Which solvable potential comes closest to a Cornell potential with a softened coupling for charmonium?

In the continuum in three dimensions, H = −0.625∇² + V(r), in GeV and GeV⁻¹, for two quarks of mass 1.6, with V(r) = −0.6(1 − e^(−4r))/r + 0.16r. With n radial nodes, bound the levels (n = 0, ℓ = 0), (n = 0, ℓ = 1), (n = 1, ℓ = 0) and (n = 2, ℓ = 0) by pointwise comparison with solvable potentials. Errors, in brackets, are relative to the kinetic energy.

Bounds are rounded outwards (lower ones down, upper ones up). Errors and the gap come from the printed numbers.

Let U be V plus the centrifugal term. If U − W ≥ c everywhere, min–max puts each level above c plus W's level, and U − W ≤ c puts it below. Each c is proved in interval arithmetic, for rounded parameters. Only some of the forms tried are listed. On each side the last is the best, leaving aside any that barely improves on a simpler one. Errors are measured from the middle of the node count's interval.

For n = 0, ℓ = 0, U = −0.6(1 − e^(−4r))/r + 0.16r, and a validated node count gives 0.2327 < E < 0.2328, with a kinetic energy near 0.336.
- The Coulomb form, W = 0.625[s(s − 1)/r² − b/r], has the level 0.625[−b²/(2n + 2s)²]. With s = 1 and b = 1.43: W = −0.89375/r and U − W ≥ 0.4353, tightest at r ≈ 1.4. Adding 0.625[−(1.43/2)²] ≈ −0.3195 gives E ≥ 0.115 (35%).
- The Pöschl–Teller form, W = 0.625[α²s(s − 1)/sinh²(αr) − α²b(b + 1) sech²(αr)], has the level 0.625[−α²(b − s − 2n)²] if b > s + 2n. With α = 0.59, s = 0.84 and b = 1.8: W = −0.0292404/sinh²(0.59r) − 1.096515 sech²(0.59r) and U − W ≥ 0.3716, tightest at r ≈ 0.53 and 2.3. Adding 0.625[−(0.59·0.96)²] ≈ −0.2005 gives E ≥ 0.171 (18%).
- From below, the search found no gain from moving s away from 1 in the Coulomb form.
- The oscillator form, W = 0.625[s(s − 1)/r² + b²r²], has the level 0.625[b(4n + 2s + 1)]. With s = 1 and b = 0.333: W = 0.069305625r² and U − W ≤ −0.2552, tightest at r ≈ 2.1. Adding 0.625[0.333·3] ≈ 0.6244 gives E ≤ 0.370 (41%).
- The trigonometric Rosen–Morse form, W = 0.625[s(s − 1)α²/sin²(αr) − bα cot(αr)], has the level 0.625[−b²/(2n + 2s)² + α²(n + s)²] inside a wall at π/α. With α = 0.52, s = 1.2 and b = 1.48: W = 0.04056/sin²(0.52r) − 0.481 cot(0.52r) and U − W ≤ 0.2499, tightest at r ≈ 0.71 and 2.5. Adding 0.625[0.624² − (1.48/2.4)²] ≈ 0.0057 gives E ≤ 0.256 (6.9%).
- From above, the search found no gain from moving s away from 1 in the oscillator form.
The gap is 25%. This is how far the two best curves lie from U:
r | 0.44 | 0.96 | 1.8 | 2.9 | 4.1
probability inside r | 2% | 15% | 51% | 86% | 98%
Pöschl–Teller, below | 0.020 | 0.061 | 0.020 | 0.024 | 0.173
trigonometric Rosen–Morse, above | 0.032 | 0.003 | 0.003 | 0.003 | 0.099

For n = 0, ℓ = 1, U = −0.6(1 − e^(−4r))/r + 0.16r + 1.25/r², and a validated node count gives 0.63867 < E < 0.63868, with a kinetic energy near 0.361.
- Coulomb, with s = 2 and b = 2.9: W = 1.25/r² − 1.8125/r and U − W ≥ 0.8809, tightest at r ≈ 2.8. Adding 0.625[−(2.9/4)²] ≈ −0.3285 gives E ≥ 0.552 (24%).
- Pöschl–Teller, with α = 0.21, s = 1.68 and b = 6.07: W = 0.0314874/sinh²(0.21r) − 1.18284193125 sech²(0.21r) and U − W ≥ 1.1591, tightest at r ≈ 1.7 and 4.0. Adding 0.625[−(0.21·4.39)²] ≈ −0.5312 gives E ≥ 0.627 (3.2%).
- Oscillator, with s = 2 and b = 0.228: W = 1.25/r² + 0.03249r² and U − W ≤ −0.0076, tightest at r ≈ 3.3. Adding 0.625[0.228·5] ≈ 0.7125 gives E ≤ 0.705 (18%).
- Trigonometric Rosen–Morse, with α = 0.32, s = 2.38 and b = 2.85: W = 0.2102016/sin²(0.32r) − 0.57 cot(0.32r) and U − W ≤ 0.51017, tightest at r ≈ 1.8 and 4.2. Adding 0.625[0.7616² − (2.85/4.76)²] ≈ 0.13847 gives E ≤ 0.6487 (2.8%).

For n = 1, ℓ = 0, U = −0.6(1 − e^(−4r))/r + 0.16r, and a validated node count gives 0.8058 < E < 0.8059, with a kinetic energy near 0.417.
- Coulomb, with s = 1 and b = 2.92: W = −1.825/r and U − W ≥ 0.8854, tightest at r ≈ 2.8. Adding 0.625[−(2.92/4)²] ≈ −0.3331 gives E ≥ 0.552 (61%).
- Pöschl–Teller, with α = 0.3, s = 0.77 and b = 4.7: W = −0.009961875/sinh²(0.3r) − 1.5069375 sech²(0.3r) and U − W ≥ 0.9454, tightest at r ≈ 0.56 and 4.5. Adding 0.625[−(0.3·1.93)²] ≈ −0.2095 gives E ≥ 0.735 (17%).
- Oscillator, with s = 1 and b = 0.188: W = 0.02209r² and U − W ≤ 0.1401, tightest at r ≈ 4.4. Adding 0.625[0.188·7] ≈ 0.8225 gives E ≤ 0.963 (38%).
- Trigonometric Rosen–Morse, with α = 0.36, s = 1.35 and b = 2.1: W = 0.0382725/sin²(0.36r) − 0.4725 cot(0.36r) and U − W ≤ 0.5295, tightest at r ≈ 0.77 and 5.0. Adding 0.625[0.846² − (2.1/4.7)²] ≈ 0.32255 gives E ≤ 0.853 (11%).

For n = 2, ℓ = 0, U = −0.6(1 − e^(−4r))/r + 0.16r, and a validated node count gives 1.2148 < E < 1.2149, with a kinetic energy near 0.519.
- Pöschl–Teller, with α = 0.2, s = 0.72 and b = 8.33: W = −0.00504/sinh²(0.2r) − 1.9429725 sech²(0.2r) and U − W ≥ 1.4496, tightest at r ≈ 0.59 and 6.5. Adding 0.625[−(0.2·3.61)²] ≈ −0.3258 gives E ≥ 1.123 (18%).
- Oscillator, with s = 1 and b = 0.154: W = 0.0148225r² and U − W ≤ 0.3265, tightest at r ≈ 6.0. Adding 0.625[0.154·11] ≈ 1.0588 gives E ≤ 1.386 (33%).
- Trigonometric Rosen–Morse, with α = 0.28, s = 1.55 and b = 2.87: W = 0.0417725/sin²(0.28r) − 0.50225 cot(0.28r) and U − W ≤ 0.7797, tightest at r ≈ 0.90 and 6.9. Adding 0.625[0.994² − (2.87/7.1)²] ≈ 0.5154 gives E ≤ 1.296 (16%).

By these comparisons, the step from (n = 0, ℓ = 1) up to (n = 1, ℓ = 0) is between 0.08 and 0.23, which proves their order.